Inner projections for two anyons with statistics parameter 1/4 in a trap, with inverse-quartic repulsion

Two anyons in a plane gain the phase exp(iπα), α = 1/4, on exchange, and their wavefunction vanishes at contact. They have H = ½(p₁² + p₂² + r₁² + r₂²) + V in oscillator units, with V = 30/r⁴ at distance r. E is the lowest level with relative angular momentum −2 + α and an unexcited centre of mass.

Bounds are rounded outwards (lower ones down, upper ones up). Gaps come from the printed numbers.

Write the state as f(r) times the free r^(7/4) exp(−r²/4). On f, H = 15/4 + K + V, and means ⟨…⟩ have the weight r^(9/2) exp(−r²/2). Here Krᵏ = k rᵏ − k(k + 7/2) rᵏ⁻², so Kr = −(9/2)/r + r and Kr² = −11 + 2r². Its levels are 0, 2, 4, … ⟨Krᵏ⟩ = 0 and ⟨r⟩ = μ = √2 Γ(13/4)/Γ(11/4) ≈ 2.241535 give ⟨r⁻¹⟩ = (2/9)μ, ⟨r²⟩ = 11/2, ⟨r³⟩ = (13/2)μ, ⟨r⁴⟩ = 165/4, ⟨r⁵⟩ = (221/4)μ, ⟨r⁶⟩ = 3135/8, ⟨r⁷⟩ = (4641/8)μ and ⟨r⁸⟩ = 72105/16.

Schwarz's inequality gives V ≥ |g⟩⟨g|/⟨g²/V⟩ for any g. Choosing g = (K − ε)f makes this weaker repulsion solvable: it lifts as many of K's levels above ε as the quadratic form G = ⟨fg⟩ + ⟨g²/V⟩ has negative directions. Try f = 1, with Kf = 0 and 1/V = r⁴/30:
⟨r⁴f²⟩ = ⟨r⁴⟩ = 165/4.
So G = (11/8)ε² − ε, negative from 0 to 0.727. Hence E − 15/4 ≥ 0.727.

At ε = 1.211, one level must be lifted:
f = 1 − 0.88r − 0.08r²
g = 3.96/r − 0.331 + 0.18568r − 0.06312r²
⟨fg⟩ ≈ ⟨3.96/r − 3.8158 + 0.16016r − 0.200038r² + 0.0406912r³ + 0.0050496r⁴⟩ ≈ −1.78329
⟨g²/V⟩ ≈ ⟨0.52272r² − 0.087384r³ + 0.0526716r⁴ − 0.020761r⁵ + 0.00254208r⁶ − 0.000781341r⁷ + 0.000132804r⁸⟩ ≈ 1.78197.
G ≈ −0.00132 < 0, so E − 15/4 ≥ 1.211. Bazley's projection on 1, 2, 4, 8 and 16 of K's eigenfunctions gives 0.727, 1.138, 1.2241, 1.2258 and 1.22742.

Building f from the first n of 1, r, r², …, with Rayleigh–Ritz in the same, encloses E − 15/4. Gaps are relative to V's shift of this level, about 1.23.
n | lower | upper | gap | time
2 | 1.19 | 1.41 | 18% | 8 ms
3 | 1.211 | 1.245 | 2.8% | 10 ms
4 | 1.2221 | 1.2294 | 0.59% | 10 ms
6 | 1.2274 | 1.2287 | 0.11% | 20 ms
8 | 1.22754 | 1.22775 | 0.017% | 30 ms
12 | 1.227685 | 1.227697 | 0.00098% | 50 ms
16 | 1.2276882 | 1.2276898 | 0.00013% | 0.10 s
24 | 1.227688896 | 1.227688920 | 2.0×10⁻⁶% | 0.24 s
So 4.977688896 ≤ E ≤ 4.977688920.